Moment hierarchy for the spin-1/2 Heisenberg model on a bond-depleted face-centred cubic lattice, J = (1, 0.5, 0.5)

Spins 1/2 sit on an infinite face-centred cubic lattice with 1/3 of its bonds removed. Its 3D cell has four sites (A1 to A4), and A2(−1,0,0) is A2 shifted by (−1,0,0) cells. Each cell's 16 bonds form three symmetry classes:
class 1, J₁ = 1: A1–A2, A1–A2(−1,0,0), A1–A2(0,1,0), A1–A2(−1,1,0), A3–A4, A3–A4(1,0,0), A3–A4(0,−1,0), A3–A4(1,−1,0) (making sheets)
class 2, J₂ = 0.5: A1–A3, A1–A3(−1,1,0), A2–A4(1,0,1), A2–A4(0,−1,1) (making chains)
class 3, J₃ = 0.5: A1–A1(1,0,0), A2–A2(0,1,0), A3–A3(0,1,0), A4–A4(1,0,0) (making chains)
H = Σ J Sᵢ·Sⱼ counts each bond once, with ħ = 1. Bound the ground-state energy per site, e.

Bounds and proved ranges are rounded outwards (lower ends down, upper ends up), and a tiny safety margin can shift even round values. Gaps and percentages come from the printed numbers.

Let c₁, c₂, c₃ be the means of ⟨S·S⟩ over each class. Then e = 2c₁ + 0.5 c₂ + 0.5 c₃. Squares give a first bound. Their four-spin terms cancel by S×S = iS, and an unbonded pair is given its extreme S·S.
Let S be A1's spin, and L₁ the sum over A2, A2(−1,0,0), A2(0,1,0), A2(−1,1,0), L₂ the sum over A3, A3(−1,1,0) and L₃ the sum over A1(1,0,0), A1(−1,0,0). For U = −3.21 S − 0.5 L₁ − 0.24 L₂ − 0.15 L₃ + iS×(L₁ + 0.48 L₂ + 0.29 L₃) and V = 1.6 + S·(L₁ + 0.48 L₂ + 0.29 L₃),
  0 ≤ U†·U + V² = 10.288075 + 10.83 S·L₁ + 5.6976 S·L₂ + 3.5817 S·L₃ + L₁² + 0.96 L₁·L₂ + 0.585 L₁·L₃ + 0.2304 L₂² + 0.2808 L₂·L₃ + 0.085575 L₃².
On average S·L₁ = 4c₁, S·L₂ = 2c₂, S·L₃ = 2c₃, L₁² ≤ 5 + 4c₃, L₁·L₂ ≤ 2, L₁·L₃ ≤ 1 + 4c₁, L₂² ≤ 2, L₂·L₃ ≤ 1 and L₃² ≤ 2, so 45.66 c₁ + 11.3952 c₂ + 11.1634 c₃ ≥ −18.705825.
Multiplying by 0.0438 gives e ≥ −0.81932 + R, with the remainder R = 0.0001 c₁ + 0.0009 c₂ + 0.01105 c₃ (rounded away from zero). Since c₁ ≥ −3/4, c₂ ≥ −3/4 and c₃ ≥ −3/4, R ≥ −0.00904. So e ≥ −0.8284.

Any state bounds e from above. These repeat a unit along the given cell vectors, perhaps with commuting or disjoint gates on top, so that interval arithmetic can evaluate them on the infinite lattice.
optimized unit | repeated by | e ≤
four unentangled spins | (1,0,0) (0,1,0) (0,0,1) | −0.5 + 10⁻⁶
four spins with 16 commuting gates exp(−iθSᶻSᶻ), one a bond, in local axes | (1,0,0) (0,1,0) (0,0,1) | −0.6387
two 12-site clusters | (2,2,0) (2,−1,0) (1,0,1) | −0.6047
one 16-site cluster joined by four 4-site gates | (2,0,0) (0,2,0) (0,0,1) | −0.6452

The matrix ⟨P†Q⟩ over any list of operators is positive semidefinite in every state. A ground state averaged over symmetries keeps its energy, so entries can be equated under translations and 8 point operations, and many vanish or coincide by spin symmetries and time reversal. Optimizing over the remaining entries, or moments, is a semidefinite program, whose dual certificate is verified in interval arithmetic. The list is centred on A1, with 1 included, and reach is the sum of an operator's sites' distances from the centre, in bonds. For example, with A1, A2, A3 as sites 0 to 2, the matrix's real part, summed over components, includes
P \ Q | S₀ | S₁ | S₂ | iS₀×S₁ | iS₀×S₂
S₀ | 3/4 | c₁ | c₂ | −c₁ | −c₂
S₁ | c₁ | 3/4 | ⟨S₁·S₂⟩ | c₁ | 0
S₂ | c₂ | ⟨S₁·S₂⟩ | 3/4 | 0 | c₂
iS₀×S₁ | −c₁ | c₁ | 0 | 3/8 − (1/2)c₁ | (1/2)⟨S₁·S₂⟩
iS₀×S₂ | −c₂ | 0 | c₂ | (1/2)⟨S₁·S₂⟩ | 3/8 − (1/2)c₂

rung | operators added (how many) | moments | e ≥ | relative gap to −0.6452 | uncertified c₁, c₂, c₃ | seconds
1 | Sᵢ to reach 1 (9) | 15 | −1.5001 | 133% | −0.75, −0.75, 0.75 | <0.1
2 | Sᵢ·Sⱼ on bonds to reach 3 (58) | 360 | −0.9157 | 42% | −0.41, −0.44, 0.25 | 0.1
3 | Sᵢ×Sⱼ on bonds to reach 3 (58) | 1041 | −0.7234 | 12% | −0.34, −0.27, 0.20 | 0.7
4 | rank-2 SᵢSⱼ on bonds to reach 3 (58) | 1041 | −0.7234 | 12% | −0.34, −0.27, 0.20 | 0.7
5 | three-spin products to reach 2 (112) | 1173 | −0.7083 | 9.8% | −0.34, −0.27, 0.19 | 2
6 | Sᵢ to reach 2 (45); three-spin products to reach 3 (296) | 4432 | −0.6848 | 6.1% | −0.33, −0.24, 0.20 | 33
Rank 2 is the symmetric traceless part of the tensor product. Three-spin products live on connected triples, as Sᵢ(Sⱼ·Sₖ) and Sᵢ·(Sⱼ×Sₖ). The levels of a three-arm star require c₁ + 2c₂ ≥ −1.25, but rungs 1 and 2 have −2.25 and −1.29. Rung 3 has −0.88.

Starting from rung 5's −0.7083, each group of operators is either dropped or extended by one shell, and the extensions' gains were used to choose rung 6:
operators | e ≥ if dropped | next reach (how many) | moments | e ≥ if extended
Sᵢ | −0.7112 | 2 (45) | 2217 | −0.6941
Sᵢ·Sⱼ on bonds | −0.7084 | 4 (110) | 1462 | −0.7076
Sᵢ×Sⱼ on bonds | −0.7156 | 4 (110) | 1750 | −0.7035
rank-2 SᵢSⱼ on bonds | −0.7083 | 4 (110) | 2039 | −0.7083
three-spin products | −0.7234 | 3 (296) | 2733 | −0.6888
Dropping three-spin products costs most, 0.0151 or 24% of that rung's gap. Of the extensions that were run, that of three-spin products gains most, 0.0195 or 31% of that rung's gap. Adding Sᵢ·Sⱼ on bonds gained 0.5844 at first, but only 0.0001 of that is lost by dropping them now.

Rung 6 raises the −0.8284 worked out above to −0.6848, with a separate certificate that isn't printed. So −0.6848 ≤ e ≤ −0.6452, which is 0.1452 to 0.1848 below the unentangled state's −0.5. Diagonalizing 20 sites with periods (2,−1,0) (1,2,0) (0,0,1) gives an uncertified −0.6951, which the lower bound rules out for the infinite lattice. Minimizing and maximizing a mean under rung 5 and e ≤ −0.6452 bounds it too.
symmetry-averaged mean | rung 6, uncertified | best trial state | proved range
c₁ | −0.332 | −0.325 | −0.356 to −0.239
c₂ | −0.244 | −0.198 | −0.403 to −0.067
c₃ | 0.202 | 0.209 | ≥ −0.003
S·S on A1–A1(0,1,0) (2 steps) | 0.207 | not run | ≥ −0.028
S·S on A1–A3(−1,0,0) (2 steps) | −0.190 | not run | −0.380 to 0.134
S·S on A1–A3(−2,0,0) (3 steps) | −0.205 | not run | not run
S·S on A1–A1(0,2,0) (3 steps) | 0.182 | not run | not run

At other values of the spin S, rung 5 and a state with commuting gates, its repeating unit and angles chosen afresh for each row, give these bounds, beside the rung's uncertified means, all divided by S²:
S | e/S² ≥ | e/S² ≤ | relative gap | c₁ | c₂ | c₃ | S·S on A1–A1(0,1,0)
1 | −2.4042 | −2.2658 | 6.1% | −1.16 | −1.05 | 0.88 | 0.90
3/2 | −2.2635 | −2.1745 | 4.1% | −1.10 | −1.03 | 0.92 | 0.93
2 | −2.1954 | −2.1299 | 3.1% | −1.08 | −1.02 | 0.94 | 0.95
5/2 | −2.1552 | −2.1034 | 2.5% | −1.06 | −1.02 | 0.95 | 0.96
3 | −2.1287 | −2.0859 | 2.1% | −1.05 | −1.02 | 0.96 | 0.96